Bosons with pair hopping on the ABB chain at filling 1

Each site of the infinite ABB chain (the pattern A, B, B repeats) holds any number of bosons, n = b†b. An A site (1/3 of all) has 2 AB bonds, and a B site has 1 AB bond and 1 BB bond.
H = −Σ_AB K_ij − ¼ Σ_BB K_ij + Σ u_i, with K_ij = b_i†b_j + 0.2b_i†²b_j² + h.c. and u = n(n − 1), to which B sites add −n.
Bound e, the lowest energy per site at mean density ⟨n⟩ = 1.

Bounds and percentage ranges are rounded outwards (lower ends down, upper ends up). Gaps and other percentages come from the printed numbers.

Anderson's bound writes H as a sum of overlapping cluster Hamiltonians h, each at least its lowest level. A chemical potential handles the density: replacing u by v = u + 1.5n shifts e by 1.5. Each h conserves N = Σ n, so small N can be diagonalized (levels at or near the minimum are rounded down, to certified floors). For the tail of large N, h is bounded by a sum of one-site floors, since K_ij ≤ κ_i + κ_j with κ = 0.8n + 0.2n².
An AB bond, from A to B, has h = −K₁₂ + ½v₁ + 0.8v₂. On |0, 2⟩, |1, 1⟩, |2, 0⟩ it is [2.4, −√2, −0.4; −√2, 1.15, −√2; −0.4, −√2, 5/2]. For N = 0…3 the lowest levels are 0, −0.44, −0.4503, −0.025. For whole n the floor is 0.3n² − 0.55n ≥ 0.6n − 1.1 on A and 0.6n² − 1.2n ≥ 0.6n − 1.2 on B, so h ≥ 0.6N − 2.3, which is at least 0.1 from N = 4 on.
A BB bond has h = −¼K₁₂ + 0.2(v₁ + v₂). On |1, 1⟩, |2, 0⟩ (symmetrized) it is [0.2, −1/2; −1/2, 1/2]. For N = 0…2 the lowest levels are 0, −0.15, −0.1721. For whole n the floor is 0.15n² − 0.3n ≥ 0.15n − 0.3 on each end, so h ≥ 0.15N − 0.6, which is at least −0.15 from N = 3 on.
So e ≥ −1.5 + 2/3 × (−0.4503) + 1/3 × (−0.1721) ≥ −1.858.

For the star of bonds around an A site, let h be 0.9u + 0.77n at the centre, plus the mean of 1.14u + 1.38n − 1.6K over its 2 AB neighbours. For N = 0…6 the lowest levels are 0, −0.732, −1.21, −1.4034, −1.284, −0.857, −0.124. For whole n the floor is 0.58n² − 1.41n ≥ 0.9n − 2.3 on the centre and 0.41n² − 1.09n ≥ 0.9n − 2.34 on each of 2 tips, so h ≥ 0.9N − 6.98, which is at least −0.68 from N = 7 on.
For the star of bonds around a B site, let h be 0.34u + 0.31n at the centre, plus 0.05u + 0.18n − 0.2K for its AB neighbour, plus 0.09u + 0.13n − 0.125K for its BB neighbour. For N = 0…8 the lowest levels are 0, −0.2, −0.266, −0.2693, −0.221, −0.126, 0.016, 0.203, 0.435. For whole n the floor is 0.275n² − 0.63n ≥ 0.06n − 0.415 on the centre, 0.01n² − 0.03n ≥ 0.06n − 0.2 on one tip and 0.065n² − 0.15n ≥ 0.06n − 0.16 on one tip, so h ≥ 0.06N − 0.775, which is at least −0.235 from N = 9 on.
The stars add up to H with u replaced by u + 1.13n, so e ≥ −1.13 + 1/3 × (−1.4034) + 2/3 × (−0.2693) ≥ −1.778.

Trial states bound e from above. The best Gutzwiller product of one-site states that was found has probabilities P(0), P(1), … ≈ 0.325, 0.453, 0.181, 0.036, 0.005, <0.001, … with |⟨b⟩| = 0.96 on A, and 0.244, 0.523, 0.199, 0.031, 0.003, <0.001, … with |⟨b⟩| = 0.97 on B. From its unrounded amplitudes, on-site energy −0.052 and hopping −1.565 give e ≤ −1.617. Products of clusters of 2 sites, holding 1/2 of the AB bonds and 1/2 of the BB bonds, give −1.641. Matrix-product states of bond dimension 2, 4, 8 and 12 give −1.687, −1.702, −1.703 and −1.704.

In the table, a cluster's bonds first have equal weights within a class, each with its share of its ends. Then each u, n and bond gets its own weight. The chemical potential is optimized for every entry. Sectors up to the listed N are certified one by one, on symmetric states, which hold the lowest level by Perron–Frobenius. An asterisk means that the tail's floor is reached, so a higher N could do better. Gaps from the reweighted bounds to −1.704 are relative to T = 1.54, the size of the hopping energy in the matrix-product state.
clusters | sites | N ≤ | states in the largest sector | e ≥ (equal) | e ≥ (reweighted) | gap | seconds
bonds | 2, 2 | 24 | 25 | −1.858 | −1.857 | 9.9% | 0.1
stars | 3, 3 | 7 | 36 | −1.781 | −1.778* | 4.8% | 0.2
4 consecutive sites | 4, 4 | 17 | 1140 | −1.759 | −1.742* | 2.5% | 2
5 consecutive sites | 5, 5 | 21 | 12650 | −1.742 | −1.729 | 1.6% | 17
6 consecutive sites | 6, 6 | 18 | 33649 | −1.733 | −1.723* | 1.2% | 28
7 consecutive sites | 7, 7 | 17 | 100947 | −1.731 | −1.718* | 0.91% | 160

For the 7 consecutive sites, leaving the weights of n, of u or of the bonds unoptimized gives −1.726, −1.730 or −1.728. With all weights free, also making equivalent sites agree on every P(n) up to n = 4 adds nothing visible. Thus −1.718 ≤ e ≤ −1.704, and the Gutzwiller bound is too high by 5.6% to 6.6% of T.

With the hopping scaled by s, using reweighted 4 consecutive sites:
s | e ≥ | Gutzwiller e ≤ | its largest |⟨b⟩|
1/4 | −0.773 | −0.694 | 0.65
1/2 | −1.030 | −0.919 | 0.86
3/4 | −1.366 | −1.242 | 0.95
5/4 | −2.142 (limited by the tail) | −2.020 | 0.99
As e is concave in s, the true hopping energy at s = 1 is at least (−2.142 + 1.704)/0.25 = −1.752 and at most (−1.704 + 1.366)/0.25 = −1.352.